An electron in a fourfold-symmetric island with 9 facets

In nm, the crystal is cut out by z ≥ 0, x + y ≤ 5 and x + y + 3z ≤ 15, with their images under x → −x, y → −y and x ↔ y. Bound the lowest eigenvalue λ of the continuum −∇² with hard walls, and the confinement energy 38.1λ/m meV for an effective mass of m = 0.067 electron masses.

Bounds are rounded outwards (lower ones down, upper ones up). Gaps, percentages and energies in meV come from the printed bounds.

facet | copies | corners | area | distance from (0, 0, 5/2) | copies×area/distance
z = 0 | 1 | (0, −5, 0), (5, 0, 0), (0, 5, 0), (−5, 0, 0) | 50 | 5/2 | 20
x + y = 5 | 4 | (5, 0, 0), (0, 5, 0), (0, 5, 10/3), (5, 0, 10/3) | 50√2/3 | 5√2/2 | 80/3
x + y + 3z = 15 | 4 | (0, 0, 5), (5, 0, 10/3), (0, 5, 10/3) | 25√11/6 | 15√11/22 | 220/9

The volume is 125/3 + 1000/9 + 125/3 = 1750/9, and a ball of that volume has a lower level (Faber–Krahn), so λ ≥ 0.7641. A trial state that is constant on scaled copies of the surface gives λ ≤ π²Σ(area/distance)/(3×volume) ≈ π²×71.111/(3×194.44), at most 1.204.

The section at height z has the area S = 50 for 0 ≤ z ≤ 10/3 and 450 − 180z + 18z² for 10/3 ≤ z ≤ 5. By Faber–Krahn in the plane it costs at least V = (2.4048255…)²π/S, so the lowest level of −f″ + Vf is a lower bound. With each slab's least V, integrate −f″ + Vf = 0.815f downwards from f(5) = 0:

down to z | largest S | V ≥ | −f′/f
4.75 | 1.125 | 16.1 | 5.20
4.5 | 4.500 | 4.03 | 2.68
4.25 | 10.13 | 1.79 | 1.76
4 | 18.00 | 1.00 | 1.26
3.75 | 28.13 | 0.645 | 0.923
3.5 | 40.50 | 0.448 | 0.674
3.25 | 50.00 | 0.363 | 0.479
3 | 50.00 | 0.363 | 0.325
2.75 | 50.00 | 0.363 | 0.195
2.5 | 50.00 | 0.363 | 0.077
2.25 | 50.00 | 0.363 | −0.036
2 | 50.00 | 0.363 | −0.152
1.75 | 50.00 | 0.363 | −0.276
1.5 | 50.00 | 0.363 | −0.420
1.25 | 50.00 | 0.363 | −0.597
1 | 50.00 | 0.363 | −0.837
0.75 | 50.00 | 0.363 | −1.21
0.5 | 50.00 | 0.363 | −1.90
0.25 | 50.00 | 0.363 | −3.86
0 | 50.00 | 0.363 | −154

With no node, λ ≥ 0.815. Among states even under x → −x and y → −y, Liu's Crouzeix–Raviart bound (9900 faces) puts the first two levels above 0.876 and 1.83. Given the second, Lehmann–Goerisch turns each Ritz upper bound into a lower one, here with polynomials on 42 tetrahedra:

degree | functions | lower | upper | gap/upper | time
2 | 51 | 0.929 | 0.982 | 5.4% | 20 ms
3 | 177 | 0.9545 | 0.9568 | 0.24% | 30 ms
4 | 426 | 0.95555 | 0.95590 | 0.037% | 60 ms
6 | 1461 | 0.955729 | 0.955780 | 0.0053% | 0.3 s

With 0.955729 ≤ λ ≤ 0.955780, the energy is 543.481 to 543.511 meV, of which Faber–Krahn proves 80% and the slices 85%. The lowest level that is odd under x → −x lies in [1.60506, 1.60588], by the same method, so it is 369.21 to 369.72 meV higher.